Closed-walk bounds for the Kitaev model on a partly bond-decorated square-octagon lattice, K = (1, 2)

Spins 1/2, with their three Pauli matrices Γ, sit on the infinite square-octagon lattice with an extra site on each bond of one kind. Its 2D cell has eight sites (A1 to A4, B1 to B4), and A4(0,−1) is A4 shifted by (0,−1) cells. Each cell's ten bonds form two symmetry classes:
class 1, K₁ = 1: A1–B1, A1–B2, A2–B2, A2–B3, A3–B1, A3–B4, A4–B3, A4–B4 (making octagons)
class 2, K₂ = 2: A1–A4(0,−1), A2–A3(1,0) (original bonds, making dimers)
A site uses a different Γ for each of its bonds in H = Σ K ΓᵢΓⱼ. Bound the ground-state energy per site, e, without assuming a flux sector.

Bounds are rounded outwards (lower ones down, upper ones up). Gaps come from the printed bounds.

Kitaev's mapping turns H into free Majorana fermions with conserved bond signs uᵢⱼ = −uⱼᵢ = ±1. For the best signs, e = −⟨|ε|⟩/2, averaged over the eigenvalues ε of Mᵢⱼ = iKuᵢⱼ. Row sums show |ε| ≤ 4. The moments μₙ = ⟨εⁿ⟩ count closed walks, and odd loops cancel against their reverses. Let w₁, w₂ be the mean product of iu around these loops, from −1 (π flux) to 1:
w₁: A1–B1–A3–B4–A4–B3–A2–B2, one octagon a cell
w₂: A1–B2–A2–A3(1,0)–B1(1,0)–A1(1,0)–A4(1,−1)–B4(1,−1)–A3(1,−1)–A2(0,−1)–B3(0,−1)–A4(0,−1), one dodecagon a cell
With ΣK² = 6 at A1 and 2 at B1,
  μ₂ = 4
  μ₄ = 30
  μ₆ = 244
  μ₈ = 2054 + 2w₁
  μ₁₀ = 17724 + 60w₁
  μ₁₂ = 155964 + 1188w₁ + 48w₂

Cauchy–Schwarz gives e ≥ −√μ₂/2 ≥ −1.0000. An even polynomial that touches t = |ε| from above at 1 and 3 uses more:
  171 + 235t² − 23t⁴ + t⁶ − 384t = (t − 1)²(t − 3)²(19 + 8t + t²) ≥ 0.
Averaging gives 384⟨|ε|⟩ ≤ 665 for any flux. So e ≥ −665/768 > −0.8659.

For a trial sector, take u = 1 along each bond as listed, but −1 on A3–B4, repeated in every cell. Then w₁ = −1 and w₂ = −1, and this sector has μ₄ = 30 and μ₆ = 244. Hölder's inequality gives e ≤ −√(μ₂³/μ₄)/2 ≤ −0.7302, and polynomials under |ε| of degree 8, 12, 16, 20 and 60 give −0.7720, −0.8099, −0.8149, −0.8186 and −0.8316. An uncertified band sum is −0.8318.

Any even polynomial above |ε| on [0, 4] bounds e from below once every loop is given its worst flux. A linear program picks one of each degree, and Sturm's theorem checks it. An entry keeps the bound of an earlier polynomial, of the same or a lower degree, where that is higher. The last two columns describe the uncertified optimum, and like the gap they use the loop relations.
degree | loop types | e ≥ | with loop relations | relative gap to −0.8316 | touches at t | w₁, w₂
2 | 0 | −1.0000 | −1.0000 | 20% | 2.0 | –
4 | 0 | −0.9443 | −0.9443 | 14% | 1.7, 4.0 | –
6 | 0 | −0.8609 | −0.8609 | 3.5% | 0.8, 2.9 | –
8 | 1 | −0.8536 | −0.8536 | 2.6% | 0.7, 2.8, 4.0 | −1
10 | 1 | −0.8420 | −0.8420 | 1.3% | 0.6, 2.4, 3.0 | −1
12 | 2 | −0.8414 | −0.8414 | 1.2% | 0.6, 2.4, 3.0, 4.0 | −1, −1
14 | 2 | −0.8381 | −0.8381 | 0.78% | 0.5, 1.6, 2.5, 3.0 | −1, −0.43
16 | 3 | −0.8374 | −0.8371 | 0.66% | 0.5, 1.4, 2.5, 3.0, 4.0 | −1, −0.06
18 | 4 | −0.8336 | −0.8336 | 0.24% | 0.4, 1.0, 2.4, 2.8, 3.1 | −1, −0.02
20 | 6 | −0.8333 | −0.8333 | 0.20% | 0.4, 1.0, 2.4, 2.8, 3.1, 4.0 | −1, 0.01
The 24 loop relations at degree 20 are the linear inequalities that follow when two loops' signs fix that of a third.

The best lower bound is the table's entry for degree 20, from a separate polynomial that isn't printed. So −0.8333 ≤ e ≤ −0.8316. At degree 20 with the loop relations, w₁ ≥ −0.2 would force e ≥ −0.8315, so over 60% of those octagons have π flux. The 0.0017 between the bounds is too wide for this energy argument to fix the sign of w₂.